Bose–Bose mixture on the chain at filling 1/2 + 1/4

Each site of the infinite chain holds any number of bosons a and b, with n = n_a + n_b. A site has 2 neighbours.
H = −Σ_⟨ij⟩ K_ij + Σ u_i, with K_ij = a_i†a_j + b_i†b_j + h.c. and u = 4n_a(n_a − 1) + 4n_b(n_b − 1) + 16n_a n_b.
Bound e, the lowest energy per site at mean density ⟨n_a⟩ = 1/2 and ⟨n_b⟩ = 1/4.

Bounds and percentage ranges are rounded outwards (lower ends down, upper ends up). Gaps and other percentages come from the printed numbers.

Anderson's bound writes H as a sum of overlapping cluster Hamiltonians h, each at least its lowest level. A chemical potential handles the density: replacing u by v = u − 0.34n shifts e by −0.255. Each h conserves N = Σ n, so small N can be diagonalized (levels at or near the minimum are rounded down, to certified floors). For the tail of large N, h is bounded by a sum of one-site floors, since ±K_ij ≤ n_i + n_j, and minimizing over the composition gives u ≥ 4n² − 4n.
A bond has h = −K₁₂ + ½(v₁ + v₂). On |a, b⟩, |ab, 0⟩ (symmetrized) it is [−0.34, −2; −2, 7.66]. For N = 0…2 the lowest levels, with their (N_a, N_b), are 0, −1.1701 (1, 0), −1.168 (2, 0). For whole n the floor is 2n² − 3.17n ≥ 3n − 4.34 on each end, so h ≥ 3N − 8.68, which is at least 0.32 from N = 3 on. So e ≥ 0.255 − 1.1701 ≥ −0.916.

For the star of bonds around a site, let h be 0.53u − 0.37n at the centre, plus the mean of 0.47u − 0.4n − K over its 2 neighbours. For N = 0…4 the lowest levels, with their (N_a, N_b), are 0, −0.997 (1, 0), −1.43 (2, 0), −1.4315 (3, 0), −0.287 (4, 0). For whole n the floor is 2.12n² − 3.49n ≥ 2n − 3.37 on the centre and 0.94n² − 1.64n ≥ 2n − 3.52 on each of 2 tips, so h ≥ 2N − 10.41, which is at least −0.41 from N = 5 on. The stars add up to H with u replaced by u − 0.77n, so e ≥ 0.5775 − 1.4315 ≥ −0.854.

Trial states bound e from above. The best Gutzwiller product of one-site states that was found without phase separation has probabilities P(0), P(1), … ≈ 0.272, 0.706, 0.022, <0.001, … with |⟨a⟩| = 0.51 and |⟨b⟩| = 0.34. From its unrounded amplitudes, on-site energy 0.2069 and hopping −0.7397 give e ≤ −0.532. Products of clusters of 2 sites, holding 1/2 of the bonds, give −0.601. Matrix-product states of bond dimension 2, 4, 8 and 12 give −0.666, −0.707, −0.753 and −0.753. Separating the species, each at density 3/4, in a matrix-product state, gives 2/3 × (−0.757) + 1/3 × (−0.757), or e ≤ −0.757.

In the table, a cluster's bonds first have equal weights within a class, each with its share of its ends. Then each u, n_a, n_b and bond gets its own weight. The chemical potential is optimized for every entry. Sectors up to the listed N are certified one by one, on symmetric states, which hold the lowest level by Perron–Frobenius. Gaps from the reweighted bounds to −0.757 are relative to T = 1.02, the size of the hopping energy in the phase-separated state.
clusters | sites | N ≤ | states in the largest sector | e ≥ (equal) | e ≥ (reweighted) | gap | seconds
bonds | 2 | 18 | 50 | −0.915 | −0.915 | 15% | 0.8
stars | 3 | 6 | 52 | −0.854 | −0.853 | 9.4% | 0.3
4 consecutive sites | 4 | 7 | 350 | −0.845 | −0.836 | 7.7% | 1
5 consecutive sites | 5 | 8 | 2468 | −0.810 | −0.799 | 4.1% | 2
6 consecutive sites | 6 | 10 | 31752 | −0.795 | −0.785 | 2.7% | 31

Once averaged over the lattice's symmetries, a state has the same ⟨n⟩, ⟨u⟩ and ⟨K⟩ throughout each class, and reweighting exploits that. The optimum of the equally weighted 6 consecutive sites has these uncertified averages:
part | averages | its best share of the class's u or K
α: 2 sites of degree 1 | ⟨n⟩ = 0.77, ⟨u⟩ = 0.269 | 0.10
β: 2 sites of degree 2 | ⟨n⟩ = 0.75, ⟨u⟩ = 0.272 | 0.35
γ: 2 sites of degree 2 | ⟨n⟩ = 0.74, ⟨u⟩ = 0.254 | 0.55
2 bonds α–β | ⟨K⟩ = 1.12 | 0.22
2 bonds β–γ | ⟨K⟩ = 1.02 | 0.48
1 bond γ–γ | ⟨K⟩ = 1.01 | 0.30
After reweighting, ⟨u⟩ = 0.260 to 0.261 on sites and ⟨K⟩ = 1.05 on bonds. Leaving the weights of n, of u or of the bonds unoptimized gives −0.789, −0.792 or −0.795. With all weights free, also making equivalent sites agree on every P(n) up to n = 4 adds nothing visible. At the reweighted optimum (−0.785) the 6-site cluster has N = 4 and 5 with weights 0.50 and 0.50. Thus −0.785 ≤ e ≤ −0.757, and the Gutzwiller bound is too high by 22% to 25% of T.

With the hopping scaled by s, using reweighted 5 consecutive sites:
s | e ≥ | Gutzwiller e ≤
1/4 | −0.142 | −0.101
1/2 | −0.326 | −0.220
3/4 | −0.547 | −0.362
5/4 | −1.075 | −0.732
3/2 | −1.370 | −0.959
2 | −1.999 | −1.475
As e is concave in s, the true hopping energy at s = 1 is at least (−1.37 + 0.757)/0.5 = −1.226 and at most (−0.757 + 0.326)/0.5 = −0.862.